Quantum Max Cut on a square cupola

On 12 qubits, hᵢⱼ = (1 − SWAPᵢⱼ)/2 projects on a singlet. Bound the top eigenvalue λ of Σ hᵢⱼ over the 20 edges 1–2, 1–8, 1–9, 2–3, 2–9, 3–4, 3–10, 4–5, 4–10, 5–6, 5–11, 6–7, 6–11, 7–8, 7–12, 8–12, 9–10, 9–12, 10–11, 11–12.

Bounds are rounded outwards (lower ones down, upper ones up). Percentages come from the printed bounds, and the share of λ that the matching achieves is rounded down.

Any state's score bounds λ from below. A maximum cut, {1,3,5,7,10,12} | {2,4,6,8,9,11}, misses 2–9, 3–10, 6–11, 7–12, and scores 16/2 as a product state. Singlets on the matching 1–9, 2–3, 4–5, 6–7, 8–12, 10–11 leave 1/4 on the other edges, and score 6 + 14/4 = 9.5.

From above, a star of d edges has Σh ≤ (d+1)/2, so the positive parts of 2⟨h⟩ − 1 form a fractional matching. Its dual, yᵢ + yⱼ ≥ 1 with y = 1/2 on every vertex, gives λ ≤ (20 + 6)/2 = 13.

Squares of Hermitian operators are nonnegative, and expand by h² = h and {hᵢⱼ, hᵢₖ} = (hᵢⱼ + hᵢₖ − hⱼₖ)/2. Images are under the 8 symmetries generated by (1 2)(3 8)(4 7)(5 6)(10 12) and (1 3 5 7)(2 4 6 8)(9 10 11 12).
  (9 − 4(h₁,₂ + h₁,₉) − 6h₁,₈)² = 81 − 36(h₁,₂ + h₁,₉) − 48h₁,₈ − 12(h₂,₈ + h₈,₉) − 8h₂,₉, weight 1, 8 images
  (6 − 2(h₁,₉ + h₂,₉) − 3(h₉,₁₀ + h₉,₁₂))² = 36 − 12(h₁,₉ + h₂,₉) − 16.5(h₉,₁₀ + h₉,₁₂) − 2h₁,₂ − 3(h₁,₁₀ + h₁,₁₂ + h₂,₁₀ + h₂,₁₂) − 4.5h₁₀,₁₂, weight 3, 4 images
  (3 − 2(h₁,₂ + h₁,₉ + h₂,₉))² = 9 − 6(h₁,₂ + h₁,₉ + h₂,₉), weight 3, 4 images
The weighted sum is ≥ 0, with constant 8×81 + 4×3×36 + 4×3×9 = 1188. Dropping non-edges, each coefficient of −h should reach 98:
  1–2, 3–4, 5–6, 7–8: 2×36 + 3×2 + 3×6 = 96, short by 2 each
  1–8, 2–3, 4–5, 6–7: 2×48 = 96, short by 2 each
  8 edges like 1–9: 36 + 8 + 3×12 + 3×6 = 98
  9–10, 9–12, 10–11, 11–12: 2×3×16.5 = 99
Since h ≤ 1, λ ≤ (1188 + 16)/98 < 12.2858.

Diagonalization certifies 11.23496 ≤ λ ≤ 11.23497. Measured from the lower end, the stars are 16% off and these squares 9.4%. At level k of a hierarchy, a semidefinite program finds the best sum of squares of degree-k polynomials in Paulis or swaps:
  Pauli level 1 (12 moments): λ ≤ 15.5001, 38% off
  swap level 1 (224 moments): λ ≤ 11.5359, 2.7% off
  Pauli level 2 (224 moments, 0.3 s): λ ≤ 11.3198, 0.76% off
  swap level 1 plus products of two edges (1030 moments, 3 s): λ ≤ 11.23498, <0.001% off

Uncertified ⟨h⟩ at swap level 1 (in brackets, the top eigenstate), for one edge of each symmetry class: 0.49 (0.38) on 1–2, 0.81 (0.86) on 1–8, 0.46 (0.45) on 1–9, 0.66 (0.66) on 9–10.

Total spin 6 scores 0. For each lower total spin S, the top eigenvalue, and its bound from swap level 1 with ⟨hS²⟩ = S(S+1)⟨h⟩ imposed:
  S = 5, irrep [11,1], dimension 12 − 1 = 11: x/2 ≈ 3.281, where x² − 9x + 16 = 0; bound 3.284
  S = 4, irrep [10,2], dimension 66 − 12 = 54: 5.801; bound 6.123
  S = 3, irrep [9,3], dimension 220 − 66 = 154: 7.769; bound 8.358
  S = 2, irrep [8,4], dimension 495 − 220 = 275: 9.419; bound 9.965
  S = 1, irrep [7,5], dimension 792 − 495 = 297: 10.582; bound 11.034
  S = 0, irrep [6,6], dimension 924 − 792 = 132: 11.235; bound 11.534
Only S = 0 has a bound reaching λ.

By the printed squares alone, the matching achieves 9.5/12.2858 ≥ 77.3% of λ.